Casimir bounds for Ni₁₃ as a polyhedron of 4 triangles, 2 quadrilaterals, 2 pentagons and 2 hexagons

All 13 sites are Ni²⁺ (s = 1). H = Σ J Sᵢ·Sⱼ over 21 bonds (model values, cm⁻¹):
J = −8 on 1–13, 2–3, 3–4, 3–11, 5–8, 6–7, 9–10, 10–11, 10–12
J = 4 on 1–2, 1–6, 2–11, 4–5, 4–11, 5–6, 7–8, 7–13, 8–9, 9–11, 11–12, 12–13
Bound E₀, the lowest of its 1,594,323 energies, by splitting H into solvable pieces.

Bounds are rounded outwards (lower ones down, upper ones up). Gaps, the slack and its shares come from the printed numbers.

If H is a sum of pieces, E₀ is at least the sum of their lowest eigenvalues. S(A) sums the spins on the sites A, so S(A)² = Σ s(s+1) + 2Σ Sᵢ·Sⱼ. Two such spins of sizes a and b, coupled to c (written a ⊗ b → c), have S(A)·S(B) = [c(c+1) − a(a+1) − b(b+1)]/2. Images are under the 4 symmetries generated by (1 5)(2 4)(8 13)(9 12) and (1 8)(2 9)(3 10)(4 12)(5 13)(6 7).

Minimizing each bond, E₀ ≥ −12×4×1×(1 + 1) − 9×8×1×1 = −168. That would need S₁₁·S(2,4,9,12) = −4×2 = −8, below its minimum −5.

A star is a site with some of its neighbours. A linear program shares the couplings among stars:
  4 S₁₁·S(2,4,9,12) ≥ −4×1×(4 + 1) = −20
  4 S₁·S(2,6) ≥ −4×1×(2 + 1) = −12; likewise S₅·S(4,6), S₈·S(7,9) and S₁₃·S(7,12)
  −8 S₁·S₁₃ ≥ −8×1×1 = −8; likewise S₅·S₈
  −8 S₂·S₃ ≥ −8×1×1 = −8; likewise S₃·S₄, S₉·S₁₀ and S₁₀·S₁₂
  −8 S₃·S₁₁ ≥ −8×1×1 = −8; likewise S₁₀·S₁₁
  −8 S₆·S₇ ≥ −8×1×1 = −8
So E₀ ≥ −20 − 4×12 − 2×8 − 4×8 − 2×8 − 8 = −140. Triangles such as S(2,3,11)² gain nothing. Bicliques such as S(1,7)·S(6,13) gain nothing.

S(A)², S(B)² and S(A)·S(B) commute, so mixed pieces are solvable too, bonded or not:
  −8 S₃·S(2,4,11) + 2 S(2,4,11)² is least at 1 ⊗ 2 → 3: −8×2 + 2×6 = −4 [2 images]
  4 S₁·S(2,6) ≥ −4×1×(2 + 1) = −12; likewise S₅·S(4,6), S₈·S(7,9) and S₁₃·S(7,12)
  −8 S₁·S₁₃ ≥ −8×1×1 = −8; likewise S₅·S₈
  −4 S₂·S₄ ≥ −4×1×1 = −4; likewise S₉·S₁₂
  −8 S₆·S₇ ≥ −8×1×1 = −8
Pairs in several pieces get their full J: 4 − 4 = 0 on 2–4 (and pairs equivalent by symmetry). Subtract the squares' s(s+1) terms, 12×2 = 24. So E₀ ≥ −2×4 − 4×12 − 2×8 − 2×4 − 8 − 24 = −112.

Any state's mean energy bounds E₀ from above. A collinear state with 2, 3, 4, 6, 7, 9, 10, 12 down frustrates 3–11, 10–11 and gives −7×8 − 12×4 + 2×8 = −88. In a coupled state Sᵢ acts as gᵢS(A) (projection theorem), with g = 1 at first. Joining A to B adds the energy K times the product S(A)·S(B), where K = Σ J gᵢgⱼ over the bonds between them:
  Align S(1,5,8,13) to 4: g = 1/4, inner bonds −2×8×1 = −16.
  Align S(2,4,9,12) to 4: g = 1/4.
  Align S(3,6,7,10) to 4: g = 1/4, inner bonds −8×1 = −8.
  S(2,4,9,12) with S₁₁, 4 ⊗ 1 → 3: product (12 − 20 − 2)/2 = −5, K = 4×4×(1/4) = 4, energy −20; g scales by (20 − 5)/12 = 5/4 and −1/4.
  S(2,4,9,11,12) with S(3,6,7,10), 3 ⊗ 4 → 7: product (56 − 12 − 20)/2 = 12, K = −4×8×(1/4)×(5/16) − 2×8×(−1/4)×(1/4) = −1.5, energy −18; g scales by (12 + 12)/56 = 3/7 and 4/7.
  S(1,5,8,13) with S(2,3,4,6,7,9,10,11,12), 4 ⊗ 7 → 3: product (12 − 20 − 56)/2 = −32, K = 4×4×(15/112)×(1/4) + 4×4×(1/7)×(1/4) = 31/28, energy −248/7.
So E₀ ≤ −16 − 8 − 20 − 18 − 248/7 = −682/7, with S = 3.

method | certified E₀ | relative gap to −102.44
21 bonds | ≥ −168.00 | 64%
+ 105 stars | ≥ −140.00 | 37%
+ 4 triangles | ≥ −140.00 | 37%
+ 4 bicliques | ≥ −140.00 | 37%
11 pieces as above | ≥ −112.00 | 9.3%
SDP, ⟨O†O⟩ ≥ 0 for O linear in the spins (26 moments, <0.1 s) | ≥ −184.01 | 80%
SDP, O quadratic (859 moments, 1 s) | ≥ −104.49 | 2.0%
collinear | ≤ −88.00 | 14%
coupled | ≤ −97.42 | 4.9%
matrix-product state (80 multiplets kept, S = 4, 3 s) | ≤ −102.44 | 0

Uncertified ⟨Sᵢ·Sⱼ⟩, averaged over images, in the matrix-product state (coupled state in brackets): −1.316 (−1.071) on 1–2, −1.284 (−1.143) on 1–6, 0.945 (1.000) on 1–13, 0.821 (0.938) on 2–3, −0.458 (−1.250) on 2–11, 0.276 (−0.750) on 3–11, 0.963 (1.000) on 6–7. The last split's slack, −102.44 + 112 = 9.56, divides among its pieces by how far their means in that state (from unrounded correlations) exceed their minima:
piece | mean | minimum | share with images
4 S₁·S(2,6) | −10.4 | −12 | 67%
−8 S₃·S(2,4,11) + 2 S(2,4,11)² | −3.28 | −4 | 15%
−8 S₁·S₁₃ | −7.56 | −8 | 9%
−4 S₂·S₄ | −3.73 | −4 | 6%
−8 S₆·S₇ | −7.70 | −8 | 3%